Exactly solvable pieces for the spin-1/2 Heisenberg model on a bond-depleted kagome lattice, J = (1, 1/4)

Spins 1/2 sit on an infinite kagome lattice with 1/3 of its bonds removed. Its 2D cell has nine sites (A1 to A6, B1 to B3), and A5(−1,1) is A5 shifted by (−1,1) cells. Each cell's twelve bonds form two symmetry classes:
class 1, J₁ = 1: A1–B1, A2–B2, A3–B1, A4–B3, A5–B3, A6–B2 (making three-site paths)
class 2, J₂ = 1/4: A1–A2, A1–A5(−1,1), A2–A4(0,1), A3–A4, A3–A6(−1,0), A5–A6 (making hexagons)
H = Σ J Sᵢ·Sⱼ counts each bond once, with ħ = 1. Bound the ground-state energy per site, e.

Decimal bounds are rounded outwards (lower ones down, upper ones up). Gaps and percentages come from the printed numbers.

Let cₖ be the mean of ⟨S·S⟩ over class k. The classes have 2/3 and 2/3 bonds per site, so e = (2/3)c₁ + (1/6)c₂. An operator inequality on a small piece, averaged over its symmetry copies, constrains c₁ and c₂ in any state. Minimizing e under such constraints gives a lower bound. A piece's sites are numbered as listed, and a sum of spins shares its letter with its quantum number.

Single bonds allow −3/4 ≤ c₁, c₂ ≤ 1/4, so e ≥ −5/8, with the optimum c = (−3/4, −3/4).

Stars.
(a) On the two-arm star {B1, A1, A3}, K = S₂+S₃ and T = S₁+K give S₁·K = (1/2)T(T+1) − (1/2)K(K+1) − 3/8, with minimum −1 at (K, T) = (1, 1/2) (next 0 at (0, 1/2), then 1/2 at (1, 3/2)). Its two bonds of class 1 give 2c₁ ≥ −1, which the last optimum's −3/2 violates.
(b) On the three-arm star {A1, A2, B1, A5(−1,1)}, K = S₂+S₃+S₄ and T = S₁+K give S₁·K = (1/2)T(T+1) − (1/2)K(K+1) − 3/8, with minimum −5/4 at (K, T) = (3/2, 1) (next −3/4 at (1/2, 0), then 1/4 at (1/2, 1)). Its bonds 1–3 (class 1) and 1–2, 1–4 (class 2) give c₁ + 2c₂ ≥ −5/4, which the last optimum's −9/4 violates.
By (a) and (b), e = (7/24)(2c₁) + (1/12)(c₁ + 2c₂) ≥ −7/24 − 5/48 = −19/48, now at c = (−1/2, −3/8).

Trial states give upper bounds.
Point the spins in a plane, with A1 at 0°, A2 at 150°, A3 at 30°, A4 at 240°, A5 at 270°, A6 at 120°, B1 at 195°, B2 at 315°, B3 at 75°, and turn them by 240° and 120° per cell along the two axes. Then c₁ = (1/4)cos 165° and c₂ = (1/4)cos 150°, so e ≤ −0.1970.
Put A4, A5, B1 and B2 down and A1, A2, A3, A6 and B3 up in every cell. Then 6 of 6 and 4 of 6 bonds are antiparallel, so c = (−1/4, −1/12) and e ≤ −13/72 < −0.1805.
On each antiparallel bond of class 1, with i up and j down, now apply exp(−2iθ SˣᵢSʸⱼ), and write s = sin θ, u = cos θ. These gates commute, and a partner of spin S shortens a site's mean spin by u^(2S). Summing 2S over a site's partners gives m = 1 (A1, A2, A3, A4, A5, A6) and 2 (B1, B2, B3). With g = uᵐ⁻¹, a gated bond's ⟨S·S⟩ is multiplied by gᵢgⱼ + s(gᵢ + gⱼ), and any other's by u^(2S) for each partner that its ends don't share:
  c₁ = −(1/4)u − (1/4)s − (1/4)su
  c₂ = −(1/12)u²
At s = 0.69, c ≈ (−0.4783, −0.0437) and e ≤ −0.3261.
Or isolate the two-arm stars {B1, A1, A3}, {B2, A2, A6} and {B3, A4, A5}, repeated in every cell. Rotation-averaged ground states make all other bonds vanish. On {B1, A1, A3}, the levels are those of (a). So e ≤ (−3 × 1)/9 = −1/3 < −0.3333.

Each row keeps the pieces above it, except in the last column. Gaps run from the exact fractions above to the −1/3 of the product of pieces, relative to its magnitude.
pieces added | inequalities kept for these pieces (the strongest for each left side) | e ≥ | gap | e ≥ from these and single bonds
single bonds | 4 | −0.6250 | 88% | −0.6250
stars | 4 | −0.3959 | 19% | −0.3959
Of the inequalities kept in all rows together, two aren't printed above, as no bound in the table needs them.

So −0.3959 ≤ e ≤ −0.3333. The product of pieces, with c = (−1/2, 0), leaves slack 0 in (a) and 3/4 in (b). Multiplied by 7/24 and 1/12, that is 0% and 100% of the gap of 1/16. With e ≤ −1/3, the inequalities above force −0.500 ≤ c₁ ≤ −0.392; −0.429 ≤ c₂ ≤ 0.000. Separable pairs have c₁ ≥ −1/4, so there are entangled bonds in class 1.